Temple and Schur bounds for Fe₄ as an open chain of 4

All 4 sites are Fe³⁺ (s = 5/2). H = Σ J Sᵢ·Sⱼ over 3 bonds (model values, cm⁻¹):
J = 60 on 1–2
J = 50 on 3–4
J = 10 on 2–3
Bound E(S), the lowest energy of total spin S, and find the ground state's spin.

Bounds are rounded outwards (lower ones down, upper ones up), and the squared elements w and the terms of Schur's sum are rounded up. Errors and differences come from the printed numbers.

With S(…) summing spins, H is H₀ = 60 S₁·S₂ + 50 S₃·S₄ plus V = 10 S₂·S₃. If S(1,2) and S(3,4) have spins a and b, H₀ has Kambe's levels ε = 30 a(a+1) + 25 b(b+1) − 962.5. Also 10 S₂·S₃ ≥ −10×(5/2)×(5/2 + 1) = −87.5.

By Weyl, a sector's nth level is at least its nth ε − 87.5; ρ is this bound for n = 2. Its first Kambe state has ⟨H⟩ = η ≥ E, where each bond of V adds J × projection factors × the dot product of the groups it joins. V's squared elements w to other states follow from 6j symbols, and only nonzero ones are listed. Temple gives E ≥ η − Σw/(ρ − η) if η < ρ. The Schur complement gives E ≥ L if L < ρ and Σ w/(ε − 87.5 − L) ≤ η − L.

S = 0, 6 multiplets: (a, b) = (0, 0) at ε = −962.5, (1, 1) at −852.5, (2, 2) at −632.5, (3, 3) at −302.5, …
  η = −962.5 + 0 = −962.5, and ρ = −940.
  To (1, 1) at −852.5: w = 10²×1225/48 < 2553
  Temple: E ≥ −962.5 − 2553/22.5 ≥ −1076.0, worse than Weyl's −1050.
  Schur: L = −1003.1 works, as 2553/63.1 ≤ 40.46 ≤ 40.6.

S = 1, 15 multiplets: (a, b) = (0, 1) at ε = −912.5, (1, 0) at −902.5, (1, 1) at −852.5, (1, 2) at −752.5, …
  η = −912.5 + 0 = −912.5, and ρ = −990.
  To (1, 0) at −902.5: w = 10²×1225/144 < 850.7
  To (1, 1) at −852.5: w = 10²×35/24 < 145.9
  To (1, 2) at −752.5: w = 10²×140/9 < 1556
  Temple fails, as η ≥ ρ.
  Schur: L = −1001.2 works, as 850.7/11.2 + 145.9/61.2 + 1556/161.2 ≤ 75.96 + 2.39 + 9.66 = 88.01 ≤ 88.7. Weyl's −1000 is better.

S = 2, 21 multiplets: (a, b) = (1, 1) at ε = −852.5, (0, 2) at −812.5, (2, 0) at −782.5, (1, 2) at −752.5, …
  η = −852.5 + 10×(1/2)×(1/2) = −850, and ρ = −900.
  To (0, 2) at −812.5: w = 10²×28/3 < 933.4
  To (2, 0) at −782.5: w = 10²×28/3 < 933.4
  To (1, 2) at −752.5: w = 10²×6/5 = 120
  To (2, 1) at −732.5: w = 10²×6/5 = 120
  To (2, 2) at −632.5: w = 10²×448/75 < 597.4
  Temple fails, as η ≥ ρ.
  Schur: L = −920.3 works, as 933.4/20.3 + 933.4/50.3 + 120/80.3 + 120/100.3 + 597.4/200.3 ≤ 45.99 + 18.56 + 1.5 + 1.2 + 2.99 = 70.24 ≤ 70.3.

Diagonalization certifies −983.5937 ≤ E(0) ≤ −983.5936. Errors from that upper end, relative to η − E ≈ −962.5 + 983.5936 = 21.0936, with Schur and Ritz keeping the lowest Kambe states exactly:
  Weyl: ≥ −1050 (315%)
  Temple: ≥ −1076.0 (438%)
  1 state: ≥ −1003.1 (92%), ≤ −962.5 (100%)
  2 states: ≥ −983.80 (0.98%), ≤ −982.85 (3.5%)
  3 states: ≥ −983.5941 (<0.01%), ≤ −983.5895 (0.019%)
Second-order perturbation theory, −962.5 − 2553/110 ≈ −985.7, is too low by 10% of η − E.

For other spins Weyl gives E(3) ≥ −840 from (1, 2), E(4) ≥ −720 from (2, 2), E(5) ≥ −570 from (2, 3), and no less for the rest. That leaves S = 0 and 1 open. With every sector diagonalized, E(0) ≤ −983.5936 and any other spin has E ≥ −947.95, so 0 is lowest, by at least 35.6436 cm⁻¹.